# Ruling out fractional charges with products of consecutive integers: H₉⁻ on a square lattice with spacing 0.80 Å

H₉⁻, on the sites (0,0), (0,1), (1,0), (1,1), (1,2), (1,3), (1,4), (2,2), (3,2) of a square lattice with spacing 0.80 Å. We keep all 10 electrons, in 9 atom-centred combinations of RHF/cc-pVDZ orbitals. They are 1 = s(H1), 2 = s(H2), 3 = s(H3), 4 = s(H4), 5 = s(H5), 6 = s(H6), 7 = s(H7), 8 = s(H8), 9 = s(H9). Only h_pp and the Coulomb integrals (pp|qq) are kept, with the mean field of the other repulsion integrals included in h.

H = Σ h_pq E_pq + ½ Σ (pq|rs) (E_pq E_rs − δ_qr E_ps), where E_pq = a†_p↑ a_q↑ + a†_p↓ a_q↓. It is defined by these rounded integrals, in units of 10 millihartree, with h_pq = h_qp and (pq|rs) = (qp|rs) = (rs|pq). Any others are zero.
h11 = −279, h22 = −310, h33 = −288, h44 = −365, h55 = −363, h66 = −312, h77 = −238, h88 = −338, h99 = −250
(11|11) = 82, (11|22) = 47, (11|33) = 46, (11|44) = 39, (11|55) = 28, (11|66) = 20, (11|77) = 15, (11|88) = 22, (11|99) = 17, (22|22) = 76, (22|33) = 36, (22|44) = 49, (22|55) = 43, (22|66) = 29, (22|77) = 20, (22|88) = 28, (22|99) = 19, (33|33) = 74, (33|44) = 50, (33|55) = 30, (33|66) = 21, (33|77) = 15, (33|88) = 28, (33|99) = 22, (44|44) = 98, (44|55) = 57, (44|66) = 32, (44|77) = 20, (44|88) = 44, (44|99) = 27, (55|55) = 104, (55|66) = 56, (55|77) = 30, (55|88) = 55, (55|99) = 29, (66|66) = 95, (66|77) = 50, (66|88) = 44, (66|99) = 27, (77|77) = 74, (77|88) = 27, (77|99) = 21, (88|88) = 95, (88|99) = 49, (99|99) = 71

Proved bounds with decimals are rounded down, and the gaps between bounds come from the printed numbers. Means, estimates and other approximate numbers below are rounded one at a time, so a list of them can miss its exact total in the last digit, and one that shows as zero may just be small. The bounds and gains that are used to compare choices come from unrounded coefficients, so a proof with rounded ones can differ from them. Choices that are combined are tuned again together, so their gains do not simply add.

With no hopping, H depends only on the occupations n_p, which are 0, 1 or 2 and add up to 10:
H = Σ h_pp n_p + ½ Σ (pp|pp) n_p (n_p − 1) + Σ_{p<q} (pp|qq) n_p n_q.
Its lowest value E belongs to the best way of assigning whole electrons to the atoms' orbitals. Finding that is hard in general, and a lower bound that is to stay tight as a real molecule's bonds are pulled apart has to solve a problem of this type. The aim is to prove which assignment is best without listing them all.

## Letting the occupations be any real numbers

Eliminate n9 with the total, and complete the square in each of the others. The weights are all positive, and the constant that is left gives E ≥ −1539.85. All the squares vanish when every orbital has the same potential, as in electronegativity equalization, which happens at
n ≈ (1.16, 1.19, 1.19, 1.02, 0.84, 0.81, 1.44, 0.97, 1.37).

## A good assignment

Rounding these so as to keep their total gives the occupations 111111211, with the energy −1517. Now try moving one electron at a time.
From 111111211, the best moves change the energy by 3 for 7 → 1, 3 for 7 → 2, 0 for 7 → 3 and −2 for 7 → 9. Take 7 → 9.
From 111111112, the best moves change the energy by 5 for 9 → 1, 5 for 9 → 2, 2 for 9 → 3 and 2 for 9 → 7. None of them lowers it, so E ≤ −1519.

## Using that they are integers

Any sum q of occupations, with signs, is an integer, so (q − k)(q − k − 1) ≥ 0 for every integer k. Products of any two of the n_p and 2 − n_p are nonnegative too. We may subtract positive multiples of these from H, so long as its quadratic part stays positive, and complete the squares again. A product can help only if it is negative where the bound is now reached. And if the proof is to be exact, the product must be zero for the best assignment.

So in each round we use the unrounded occupations to evaluate (q − k)(q − k − 1) for every short sum q, with the k that makes it lowest, and every product of two of the n_p and 2 − n_p. Each table below has up to ten of the negative ones, picked to favour those that are short, strongly negative, and zero for our assignment. Rounding their tuned multiples can make the quadratic part negative, so we try five choices of safety margin and number of decimals, and keep the first whose bound rounds up to the highest integer.

## Round 1

With sums of up to four occupations, there are 1578 products to choose from.

| product | its value there | gain, if it alone is added (computed) |
| --- | --- | --- |
| (n1 − 1)(n1 − 2) | −0.13 | 0.6 |
| (n2 − 1)(n2 − 2) | −0.16 | 0.7 |
| (n3 − 1)(n3 − 2) | −0.16 | 0.7 |
| (n7 − 1)(n7 − 2) | −0.25 | 5.0 |
| (n9 − 1)(n9 − 2) | −0.23 | 3.3 |
| n5 (n5 − 1) | −0.14 | 0.6 |
| n6 (n6 − 1) | −0.15 | 0.8 |
| (n1 + n9 − 2)(n1 + n9 − 3) | −0.25 | 2.7 |
| (n2 + n9 − 2)(n2 + n9 − 3) | −0.25 | 2.2 |
| (n4 + n7 − 2)(n4 + n7 − 3) | −0.25 | 2.5 |

Each of these is zero for 111111112.

Tuning all the multiples together, and leaving out those that add little, subtract
13.9(n1 − 1)(n1 − 2) + 10.2(n2 − 1)(n2 − 2) + 11.6(n3 − 1)(n3 − 2) + 20.7(n7 − 1)(n7 − 2) + 18.4(n9 − 1)(n9 − 2) + 8.5 n5 (n5 − 1) + 5.5 n6 (n6 − 1)
Completing the squares exactly then gives E ≥ −1524.88.

## Round 2

With the best multiples the quadratic part becomes flat in some directions, so the bound is now reached on a whole line or plane, and what matters is a product's mean over a distribution there. The distribution that the products so far can't rule out has means and variances of about
(1.16, 1.03, 1.13, 1.11, 1.00, 0.91, 1.41, 1.00, 1.25) and (0.13, 0.03, 0.11, 0.01, 0.00, 0.09, 0.24, 0.03, 0.19).

| product | its mean there | gain, if it alone is added (computed) |
| --- | --- | --- |
| (n4 − 1)(n4 − 2) | −0.08 | 0.2 |
| (n1 + n3 − 2)(n1 + n3 − 3) | −0.20 | 0.9 |
| (n1 + n7 − 2)(n1 + n7 − 3) | −0.23 | 0.1 |
| (n1 − n6)(n1 − n6 − 1) | −0.18 | 0.1 |
| (n3 + n9 − 2)(n3 + n9 − 3) | −0.23 | 0.2 |
| (n6 + n7 − 2)(n6 + n7 − 3) | −0.18 | 1.0 |
| (n6 − n9 + 1)(n6 − n9) | −0.21 | 0.8 |
| (n7 + n9 − 2)(n7 + n9 − 3) | −0.22 | 0.7 |
| (n2 + n3 + n9 − 3)(n2 + n3 + n9 − 4) | −0.24 | 0.1 |
| (n4 + n6 + n7 − 3)(n4 + n6 + n7 − 4) | −0.23 | 0.7 |

Each of these is zero for 111111112.

Tuning all the multiples together, and leaving out those that add little, subtract in all
11.8(n1 − 1)(n1 − 2) + 12.3(n2 − 1)(n2 − 2) + 11.5(n3 − 1)(n3 − 2) + 13.3(n7 − 1)(n7 − 2) + 20.5(n9 − 1)(n9 − 2) + 5.6 n5 (n5 − 1) + 9.1 n6 (n6 − 1) + 6.5(n4 − 1)(n4 − 2) + 5.3(n1 + n3 − 2)(n1 + n3 − 3) + 10.2(n6 + n7 − 2)(n6 + n7 − 3)
Completing the squares exactly then gives E ≥ −1522.67.

## Round 3

With the best multiples the quadratic part becomes flat in some directions, so the bound is now reached on a whole line or plane, and what matters is a product's mean over a distribution there. The distribution that the products so far can't rule out has means and variances of about
(1.13, 1.19, 1.03, 1.01, 1.00, 1.00, 1.06, 0.87, 1.71) and (0.11, 0.16, 0.03, 0.01, 0.00, 0.00, 0.05, 0.03, 0.20).

| product | its mean there | gain, if it alone is added (computed) |
| --- | --- | --- |
| n8 (n8 − 1) | −0.09 | 0.1 |
| (n1 + n2 − 2)(n1 + n2 − 3) | −0.21 | 0.8 |
| (n2 − n9 + 1)(n2 − n9) | −0.17 | 0.1 |
| (n8 + n9 − 2)(n8 + n9 − 3) | −0.17 | 1.0 |
| (n1 + n2 + n3 − 3)(n1 + n2 + n3 − 4) | −0.21 | 0.9 |
| (n1 + n2 + n4 − 3)(n1 + n2 + n4 − 4) | −0.21 | 0.5 |
| (n1 + n2 + n5 − 3)(n1 + n2 + n5 − 4) | −0.21 | 0.7 |
| (n1 + n2 + n6 − 3)(n1 + n2 + n6 − 4) | −0.21 | 0.5 |
| (n1 + n2 + n7 − 3)(n1 + n2 + n7 − 4) | −0.21 | 0.7 |
| (n7 + n8 + n9 − 3)(n7 + n8 + n9 − 4) | −0.23 | 1.2 |

Each of these is zero for 111111112.

Tuning all the multiples together, and leaving out those that add little, subtract in all
8(n1 − 1)(n1 − 2) + 9(n2 − 1)(n2 − 2) + 7(n3 − 1)(n3 − 2) + 14(n7 − 1)(n7 − 2) + 14(n9 − 1)(n9 − 2) + 4 n5 (n5 − 1) + 8 n6 (n6 − 1) + 6(n1 + n3 − 2)(n1 + n3 − 3) + 11(n6 + n7 − 2)(n6 + n7 − 3) + 9(n8 + n9 − 2)(n8 + n9 − 3) + 6(n1 + n2 + n3 − 3)(n1 + n2 + n3 − 4) + 6(n1 + n2 + n4 − 3)(n1 + n2 + n4 − 4) + 2(n1 + n2 + n7 − 3)(n1 + n2 + n7 − 4) + 3(n7 + n8 + n9 − 3)(n7 + n8 + n9 − 4)
Completing the squares exactly then gives E ≥ −1519.73.

## Result

Every assignment has an integer energy, so the bound can be rounded up. That proves that E = −1519 exactly for this Hamiltonian, and that no assignment is better than 111111112. Letting the occupations be any real numbers made the first bound too low by about 209 millihartree.

# The same method for H₉⁻ on a square lattice with spacing 0.95 Å

H₉⁻, on the sites (0,0), (0,1), (1,0), (1,1), (1,2), (1,3), (1,4), (2,2), (3,2) of a square lattice with spacing 0.95 Å. We keep all 10 electrons, in 9 atom-centred combinations of RHF/cc-pVDZ orbitals. They are 1 = s(H1), 2 = s(H2), 3 = s(H3), 4 = s(H4), 5 = s(H5), 6 = s(H6), 7 = s(H7), 8 = s(H8), 9 = s(H9). Only h_pp and the Coulomb integrals (pp|qq) are kept, with the mean field of the other repulsion integrals included in h.

H = Σ h_pq E_pq + ½ Σ (pq|rs) (E_pq E_rs − δ_qr E_ps), where E_pq = a†_p↑ a_q↑ + a†_p↓ a_q↓. It is defined by these rounded integrals, in units of 10 millihartree, with h_pq = h_qp and (pq|rs) = (qp|rs) = (rs|pq). Any others are zero.
h11 = −256, h22 = −284, h33 = −265, h44 = −329, h55 = −330, h66 = −283, h77 = −218, h88 = −304, h99 = −229
(11|11) = 78, (11|22) = 43, (11|33) = 42, (11|44) = 34, (11|55) = 24, (11|66) = 17, (11|77) = 13, (11|88) = 19, (11|99) = 15, (22|22) = 73, (22|33) = 32, (22|44) = 44, (22|55) = 37, (22|66) = 24, (22|77) = 17, (22|88) = 24, (22|99) = 17, (33|33) = 71, (33|44) = 45, (33|55) = 26, (33|66) = 18, (33|77) = 13, (33|88) = 24, (33|99) = 19, (44|44) = 90, (44|55) = 49, (44|66) = 27, (44|77) = 18, (44|88) = 38, (44|99) = 24, (55|55) = 93, (55|66) = 49, (55|77) = 26, (55|88) = 48, (55|99) = 25, (66|66) = 87, (66|77) = 45, (66|88) = 38, (66|99) = 23, (77|77) = 71, (77|88) = 24, (77|99) = 18, (88|88) = 87, (88|99) = 45, (99|99) = 70

With no hopping, H depends only on the occupations n_p, which are 0, 1 or 2 and add up to 10:
H = Σ h_pp n_p + ½ Σ (pp|pp) n_p (n_p − 1) + Σ_{p<q} (pp|qq) n_p n_q.
Its lowest value E belongs to the best way of assigning whole electrons to the atoms' orbitals.

## Letting the occupations be any real numbers

Eliminate n9 with the total, and complete the square in each of the others. The weights are all positive, and the constant that is left gives E ≥ −1448.03. All the squares vanish when every orbital has the same potential, as in electronegativity equalization, which happens at
n ≈ (1.13, 1.20, 1.24, 0.96, 0.99, 0.90, 1.35, 0.93, 1.30).

## A good assignment

Rounding these so as to keep their total gives the occupations 111111211, with the energy −1427. Now try moving one electron at a time.
From 111111211, the best moves change the energy by 2 for 7 → 1, 0 for 7 → 2, −2 for 7 → 3 and 0 for 7 → 9. Take 7 → 3.
From 112111111, the best moves change the energy by 4 for 3 → 1, 2 for 3 → 2, 2 for 3 → 7 and 2 for 3 → 9. None of them lowers it, so E ≤ −1429.

## Round 1

With sums of up to four occupations, there are 1578 products to choose from.

| product | its value there | gain, if it alone is added (computed) |
| --- | --- | --- |
| (n2 − 1)(n2 − 2) | −0.16 | 0.8 |
| (n3 − 1)(n3 − 2) | −0.18 | 1.1 |
| (n7 − 1)(n7 − 2) | −0.23 | 3.1 |
| (n9 − 1)(n9 − 2) | −0.21 | 2.3 |
| (n1 + n7 − 2)(n1 + n7 − 3) | −0.25 | 2.9 |
| (n1 + n9 − 2)(n1 + n9 − 3) | −0.25 | 2.3 |
| (n2 + n3 − 2)(n2 + n3 − 3) | −0.25 | 1.9 |
| (n2 + n7 − 2)(n2 + n7 − 3) | −0.25 | 2.6 |
| (n2 + n9 − 2)(n2 + n9 − 3) | −0.25 | 3.0 |
| (n3 + n9 − 2)(n3 + n9 − 3) | −0.25 | 2.7 |

Each of these is zero for 112111111.

Tuning all the multiples together, and leaving out those that add little, subtract
8.6(n3 − 1)(n3 − 2) + 9.6(n7 − 1)(n7 − 2) + 5.6(n9 − 1)(n9 − 2) + 6(n1 + n7 − 2)(n1 + n7 − 3) + 6.5(n1 + n9 − 2)(n1 + n9 − 3) + 7(n2 + n7 − 2)(n2 + n7 − 3) + 7.6(n2 + n9 − 2)(n2 + n9 − 3)
Completing the squares exactly then gives E ≥ −1436.85.

## Round 2

With the best multiples the quadratic part becomes flat in some directions, so the bound is now reached on a whole line or plane, and what matters is a product's mean over a distribution there. The distribution that the products so far can't rule out has means and variances of about
(1.33, 1.10, 1.01, 1.06, 0.99, 0.93, 1.35, 0.97, 1.26) and (0.02, 0.03, 0.01, 0.00, 0.00, 0.05, 0.23, 0.03, 0.19).

| product | its mean there | gain, if it alone is added (computed) |
| --- | --- | --- |
| (n1 − 1)(n1 − 2) | −0.20 | 0.6 |
| (n1 + n2 − 2)(n1 + n2 − 3) | −0.24 | 1.9 |
| (n1 + n3 − 2)(n1 + n3 − 3) | −0.21 | 0.6 |
| (n1 + n4 − 2)(n1 + n4 − 3) | −0.20 | 0.3 |
| (n1 + n5 − 2)(n1 + n5 − 3) | −0.19 | 0.2 |
| (n1 + n8 − 2)(n1 + n8 − 3) | −0.16 | 0.1 |
| (n1 − n4)(n1 − n4 − 1) | −0.19 | 0.2 |
| (n1 − n5)(n1 − n5 − 1) | −0.21 | 0.4 |
| (n7 + n9 − 2)(n7 + n9 − 3) | −0.24 | 0.7 |
| (n1 + n2 + n4 − 3)(n1 + n2 + n4 − 4) | −0.25 | 1.3 |

Each of these is zero for 112111111.

Tuning all the multiples together, and leaving out those that add little, subtract in all
7.9(n3 − 1)(n3 − 2) + 20.1(n7 − 1)(n7 − 2) + 19(n9 − 1)(n9 − 2) + 2.2(n2 + n7 − 2)(n2 + n7 − 3) + 15.3(n1 + n2 − 2)(n1 + n2 − 3) + 11.1(n1 + n3 − 2)(n1 + n3 − 3) + 1.5(n7 + n9 − 2)(n7 + n9 − 3)
Completing the squares exactly then gives E ≥ −1432.91.

## Round 3

With the best multiples the quadratic part becomes flat in some directions, so the bound is now reached on a whole line or plane, and what matters is a product's mean over a distribution there. The distribution that the products so far can't rule out has means and variances of about
(1.04, 1.27, 1.06, 1.13, 0.98, 0.97, 1.41, 1.15, 1.00) and (0.07, 0.05, 0.06, 0.01, 0.00, 0.06, 0.24, 0.00, 0.00).

| product | its mean there | gain, if it alone is added (computed) |
| --- | --- | --- |
| (n2 − 1)(n2 − 2) | −0.15 | 0.2 |
| (n4 − 1)(n4 − 2) | −0.10 | 0.2 |
| (n8 − 1)(n8 − 2) | −0.12 | 0.2 |
| (n1 + n7 − 2)(n1 + n7 − 3) | −0.17 | 0.2 |
| (n2 + n3 − 2)(n2 + n3 − 3) | −0.21 | 0.7 |
| (n2 + n4 − 2)(n2 + n4 − 3) | −0.20 | 0.1 |
| (n2 + n8 − 2)(n2 + n8 − 3) | −0.17 | 0.2 |
| (n2 + n9 − 2)(n2 + n9 − 3) | −0.17 | 0.1 |
| (n4 + n8 − 2)(n4 + n8 − 3) | −0.19 | 0.5 |
| (n6 + n7 − 2)(n6 + n7 − 3) | −0.17 | 1.1 |

Each of these is zero for 112111111.

Tuning all the multiples together, and leaving out those that add little, subtract in all
6(n3 − 1)(n3 − 2) + 15(n7 − 1)(n7 − 2) + 19(n9 − 1)(n9 − 2) + 3(n2 + n7 − 2)(n2 + n7 − 3) + 15(n1 + n2 − 2)(n1 + n2 − 3) + 11(n1 + n3 − 2)(n1 + n3 − 3) + 5(n2 + n3 − 2)(n2 + n3 − 3) + 9(n6 + n7 − 2)(n6 + n7 − 3)
Completing the squares exactly then gives E ≥ −1431.84.

## Round 4

With the best multiples the quadratic part becomes flat in some directions, so the bound is now reached on a whole line or plane, and what matters is a product's mean over a distribution there. The distribution that the products so far can't rule out has means and variances of about
(0.99, 1.01, 1.07, 1.23, 1.12, 0.98, 1.06, 0.92, 1.61) and (0.00, 0.00, 0.06, 0.01, 0.00, 0.00, 0.05, 0.04, 0.24).

| product | its mean there | gain, if it alone is added (computed) |
| --- | --- | --- |
| (n4 − 1)(n4 − 2) | −0.17 | 0.1 |
| (n5 − 1)(n5 − 2) | −0.11 | 0.2 |
| (n1 + n4 − 2)(n1 + n4 − 3) | −0.16 | 0.1 |
| (n2 + n4 − 2)(n2 + n4 − 3) | −0.18 | 0.1 |
| (n3 + n4 − 2)(n3 + n4 − 3) | −0.19 | 0.6 |
| (n3 + n9 − 2)(n3 + n9 − 3) | −0.16 | 0.1 |
| (n4 + n5 − 2)(n4 + n5 − 3) | −0.21 | 0.2 |
| (n4 + n7 − 2)(n4 + n7 − 3) | −0.19 | 0.1 |
| (n4 − n6)(n4 − n6 − 1) | −0.18 | 0.1 |
| (n8 + n9 − 2)(n8 + n9 − 3) | −0.16 | 0.8 |

Each of these is zero for 112111111.

Tuning all the multiples together, and leaving out those that add little, subtract in all
2(n3 − 1)(n3 − 2) + 14(n7 − 1)(n7 − 2) + 12(n9 − 1)(n9 − 2) + 3(n2 + n7 − 2)(n2 + n7 − 3) + 14(n1 + n2 − 2)(n1 + n2 − 3) + 12(n1 + n3 − 2)(n1 + n3 − 3) + 6(n2 + n3 − 2)(n2 + n3 − 3) + 11(n6 + n7 − 2)(n6 + n7 − 3) + 5(n5 − 1)(n5 − 2) + (n2 + n4 − 2)(n2 + n4 − 3) + 4(n3 + n4 − 2)(n3 + n4 − 3) + 10(n8 + n9 − 2)(n8 + n9 − 3)
Completing the squares exactly then gives E ≥ −1429.96.

## Result

Every assignment has an integer energy, so the bound can be rounded up. That proves that E = −1429 exactly for this Hamiltonian, and that no assignment is better than 112111111. Letting the occupations be any real numbers made the first bound too low by about 190 millihartree.

# The same method for H₉⁻ on a square lattice with spacing 1.75 Å

H₉⁻, on the sites (0,0), (0,1), (1,0), (1,1), (1,2), (1,3), (1,4), (2,2), (3,2) of a square lattice with spacing 1.75 Å. We keep all 10 electrons, in 9 atom-centred combinations of RHF/cc-pVDZ orbitals. They are 1 = s(H1), 2 = s(H2), 3 = s(H3), 4 = s(H4), 5 = s(H5), 6 = s(H6), 7 = s(H7), 8 = s(H8), 9 = s(H9). Only h_pp and the Coulomb integrals (pp|qq) are kept, with the mean field of the other repulsion integrals included in h.

H = Σ h_pq E_pq + ½ Σ (pq|rs) (E_pq E_rs − δ_qr E_ps), where E_pq = a†_p↑ a_q↑ + a†_p↓ a_q↓. It is defined by these rounded integrals, in units of 10 millihartree, with h_pq = h_qp and (pq|rs) = (qp|rs) = (rs|pq). Any others are zero.
h11 = −180, h22 = −196, h33 = −187, h44 = −220, h55 = −221, h66 = −192, h77 = −154, h88 = −202, h99 = −161
(11|11) = 65, (11|22) = 30, (11|33) = 28, (11|44) = 21, (11|55) = 14, (11|66) = 10, (11|77) = 7, (11|88) = 11, (11|99) = 8, (22|22) = 63, (22|33) = 21, (22|44) = 28, (22|55) = 21, (22|66) = 13, (22|77) = 10, (22|88) = 13, (22|99) = 10, (33|33) = 61, (33|44) = 30, (33|55) = 15, (33|66) = 10, (33|77) = 8, (33|88) = 14, (33|99) = 11, (44|44) = 68, (44|55) = 29, (44|66) = 15, (44|77) = 10, (44|88) = 21, (44|99) = 14, (55|55) = 65, (55|66) = 29, (55|77) = 15, (55|88) = 29, (55|99) = 15, (66|66) = 67, (66|77) = 30, (66|88) = 21, (66|99) = 14, (77|77) = 61, (77|88) = 14, (77|99) = 11, (88|88) = 67, (88|99) = 30, (99|99) = 61

With no hopping, H depends only on the occupations n_p, which are 0, 1 or 2 and add up to 10:
H = Σ h_pp n_p + ½ Σ (pp|pp) n_p (n_p − 1) + Σ_{p<q} (pp|qq) n_p n_q.
Its lowest value E belongs to the best way of assigning whole electrons to the atoms' orbitals.

## Letting the occupations be any real numbers

Eliminate n9 with the total, and complete the square in each of the others. The weights are all positive, and the constant that is left gives E ≥ −1090.89. All the squares vanish when every orbital has the same potential, as in electronegativity equalization, which happens at
n ≈ (1.13, 1.10, 1.17, 1.01, 1.18, 1.02, 1.22, 0.98, 1.19).

## A good assignment

Rounding these so as to keep their total gives the occupations 111111211, with the energy −1071. Now try moving one electron at a time.
From 111111211, the best moves change the energy by 1 for 7 → 2, −1 for 7 → 3, −1 for 7 → 5 and 1 for 7 → 9. Take 7 → 3.
From 112111111, the best moves change the energy by 2 for 3 → 2, 0 for 3 → 5, 1 for 3 → 7 and 2 for 3 → 9. None of them lowers it, so E ≤ −1072.

## Round 1

With sums of up to four occupations, there are 1578 products to choose from.

| product | its value there | gain, if it alone is added (computed) |
| --- | --- | --- |
| (n3 − 1)(n3 − 2) | −0.14 | 0.6 |
| (n5 − 1)(n5 − 2) | −0.15 | 0.7 |
| (n7 − 1)(n7 − 2) | −0.17 | 1.2 |
| (n9 − 1)(n9 − 2) | −0.16 | 1.0 |
| (n3 + n5 − 2)(n3 + n5 − 3) | −0.23 | 1.3 |
| (n3 + n7 − 2)(n3 + n7 − 3) | −0.24 | 1.9 |
| (n3 + n9 − 2)(n3 + n9 − 3) | −0.23 | 1.7 |
| (n5 + n7 − 2)(n5 + n7 − 3) | −0.24 | 1.9 |
| (n5 + n9 − 2)(n5 + n9 − 3) | −0.23 | 1.6 |
| (n7 + n9 − 2)(n7 + n9 − 3) | −0.24 | 2.5 |

Each of these is zero for 112111111.

Tuning all the multiples together, and leaving out those that add little, subtract
9(n3 − 1)(n3 − 2) + 14(n7 − 1)(n7 − 2) + 13(n9 − 1)(n9 − 2)
Completing the squares exactly then gives E ≥ −1087.35.

## Round 2

With the best multiples, the squares now vanish at n ≈ (1.23, 1.16, 1.00, 1.11, 1.19, 1.18, 1.00, 1.13, 1.00).

| product | its value there | gain, if it alone is added (computed) |
| --- | --- | --- |
| (n1 − 1)(n1 − 2) | −0.18 | 1.5 |
| (n2 − 1)(n2 − 2) | −0.13 | 0.6 |
| (n5 − 1)(n5 − 2) | −0.15 | 0.7 |
| (n6 − 1)(n6 − 2) | −0.14 | 0.9 |
| (n8 − 1)(n8 − 2) | −0.12 | 0.5 |
| (n1 + n2 − 2)(n1 + n2 − 3) | −0.24 | 3.2 |
| (n1 + n5 − 2)(n1 + n5 − 3) | −0.24 | 2.2 |
| (n1 + n6 − 2)(n1 + n6 − 3) | −0.24 | 2.1 |
| (n1 + n8 − 2)(n1 + n8 − 3) | −0.23 | 1.9 |
| (n5 + n6 − 2)(n5 + n6 − 3) | −0.23 | 2.3 |

Each of these is zero for 112111111.

Tuning all the multiples together, and leaving out those that add little, subtract in all
15.6(n3 − 1)(n3 − 2) + 19.8(n7 − 1)(n7 − 2) + 19.6(n9 − 1)(n9 − 2) + 13.3(n1 − 1)(n1 − 2) + 10.6(n2 − 1)(n2 − 2) + 14(n5 − 1)(n5 − 2) + 10.6(n6 − 1)(n6 − 2) + 11(n8 − 1)(n8 − 2) + 4.8(n1 + n2 − 2)(n1 + n2 − 3)
Completing the squares exactly then gives E ≥ −1078.60.

## Round 3

With the best multiples the quadratic part becomes flat in some directions, so the bound is now reached on a whole line or plane, and what matters is a product's mean over a distribution there. The distribution that the products so far can't rule out has means and variances of about
(1.07, 1.02, 1.10, 1.31, 1.07, 1.13, 1.17, 1.05, 1.07) and (0.07, 0.02, 0.09, 0.01, 0.07, 0.12, 0.14, 0.04, 0.07).

| product | its mean there | gain, if it alone is added (computed) |
| --- | --- | --- |
| (n4 − 1)(n4 − 2) | −0.21 | 1.4 |
| (n2 + n4 − 2)(n2 + n4 − 3) | −0.19 | 0.7 |
| (n2 − n4 + 1)(n2 − n4) | −0.19 | 0.3 |
| (n3 + n4 − 2)(n3 + n4 − 3) | −0.19 | 0.6 |
| (n4 + n5 − 2)(n4 + n5 − 3) | −0.18 | 0.6 |
| (n4 + n8 − 2)(n4 + n8 − 3) | −0.19 | 0.3 |
| (n6 + n7 − 2)(n6 + n7 − 3) | −0.21 | 0.8 |
| (n1 + n3 + n4 − 3)(n1 + n3 + n4 − 4) | −0.25 | 1.5 |
| (n3 + n4 + n9 − 3)(n3 + n4 + n9 − 4) | −0.25 | 0.0 |
| (n4 + n6 + n7 − 3)(n4 + n6 + n7 − 4) | −0.24 | 0.6 |

Each of these is zero for 112111111.

Tuning all the multiples together, and leaving out those that add little, subtract in all
13(n3 − 1)(n3 − 2) + 19(n7 − 1)(n7 − 2) + 20(n9 − 1)(n9 − 2) + 7(n1 − 1)(n1 − 2) + 8(n5 − 1)(n5 − 2) + 10(n6 − 1)(n6 − 2) + 8(n8 − 1)(n8 − 2) + 8(n1 + n2 − 2)(n1 + n2 − 3) + 8(n2 + n4 − 2)(n2 + n4 − 3) + 6(n4 + n5 − 2)(n4 + n5 − 3) + 6(n6 + n7 − 2)(n6 + n7 − 3) + 9(n1 + n3 + n4 − 3)(n1 + n3 + n4 − 4)
Completing the squares exactly then gives E ≥ −1075.69.

## Round 4

With the best multiples the quadratic part becomes flat in some directions, so the bound is now reached on a whole line or plane, and what matters is a product's mean over a distribution there. The distribution that the products so far can't rule out has means and variances of about
(1.03, 1.31, 1.09, 0.88, 1.29, 1.05, 1.00, 1.14, 1.21) and (0.03, 0.09, 0.08, 0.01, 0.20, 0.05, 0.00, 0.12, 0.17).

| product | its mean there | gain, if it alone is added (computed) |
| --- | --- | --- |
| (n2 − 1)(n2 − 2) | −0.12 | 0.3 |
| n4 (n4 − 1) | −0.10 | 0.2 |
| (n2 + n3 − 2)(n2 + n3 − 3) | −0.23 | 0.7 |
| (n2 + n5 − 2)(n2 + n5 − 3) | −0.21 | 0.3 |
| (n2 + n9 − 2)(n2 + n9 − 3) | −0.22 | 0.1 |
| (n2 − n4)(n2 − n4 − 1) | −0.20 | 0.3 |
| (n5 + n6 − 2)(n5 + n6 − 3) | −0.17 | 0.2 |
| (n5 + n8 − 2)(n5 + n8 − 3) | −0.23 | 0.7 |
| (n8 + n9 − 2)(n8 + n9 − 3) | −0.22 | 0.9 |
| (n1 + n5 + n8 − 3)(n1 + n5 + n8 − 4) | −0.24 | 0.6 |

Each of these is zero for 112111111.

Tuning all the multiples together, and leaving out those that add little, subtract in all
11.5(n3 − 1)(n3 − 2) + 17.9(n7 − 1)(n7 − 2) + 17.7(n9 − 1)(n9 − 2) + 6.2(n1 − 1)(n1 − 2) + 5.3(n5 − 1)(n5 − 2) + 7.6(n6 − 1)(n6 − 2) + 6.7(n8 − 1)(n8 − 2) + 9.4(n1 + n2 − 2)(n1 + n2 − 3) + 6.6(n2 + n4 − 2)(n2 + n4 − 3) + 5.9(n4 + n5 − 2)(n4 + n5 − 3) + 7.1(n6 + n7 − 2)(n6 + n7 − 3) + 9.8(n1 + n3 + n4 − 3)(n1 + n3 + n4 − 4) + 4(n2 + n3 − 2)(n2 + n3 − 3) + 4.5(n5 + n6 − 2)(n5 + n6 − 3) + 5(n5 + n8 − 2)(n5 + n8 − 3) + 4.7(n8 + n9 − 2)(n8 + n9 − 3)
Completing the squares exactly then gives E ≥ −1072.64.

## Result

Every assignment has an integer energy, so the bound can be rounded up. That proves that E = −1072 exactly for this Hamiltonian, and that no assignment is better than 112111111. Letting the occupations be any real numbers made the first bound too low by about 189 millihartree.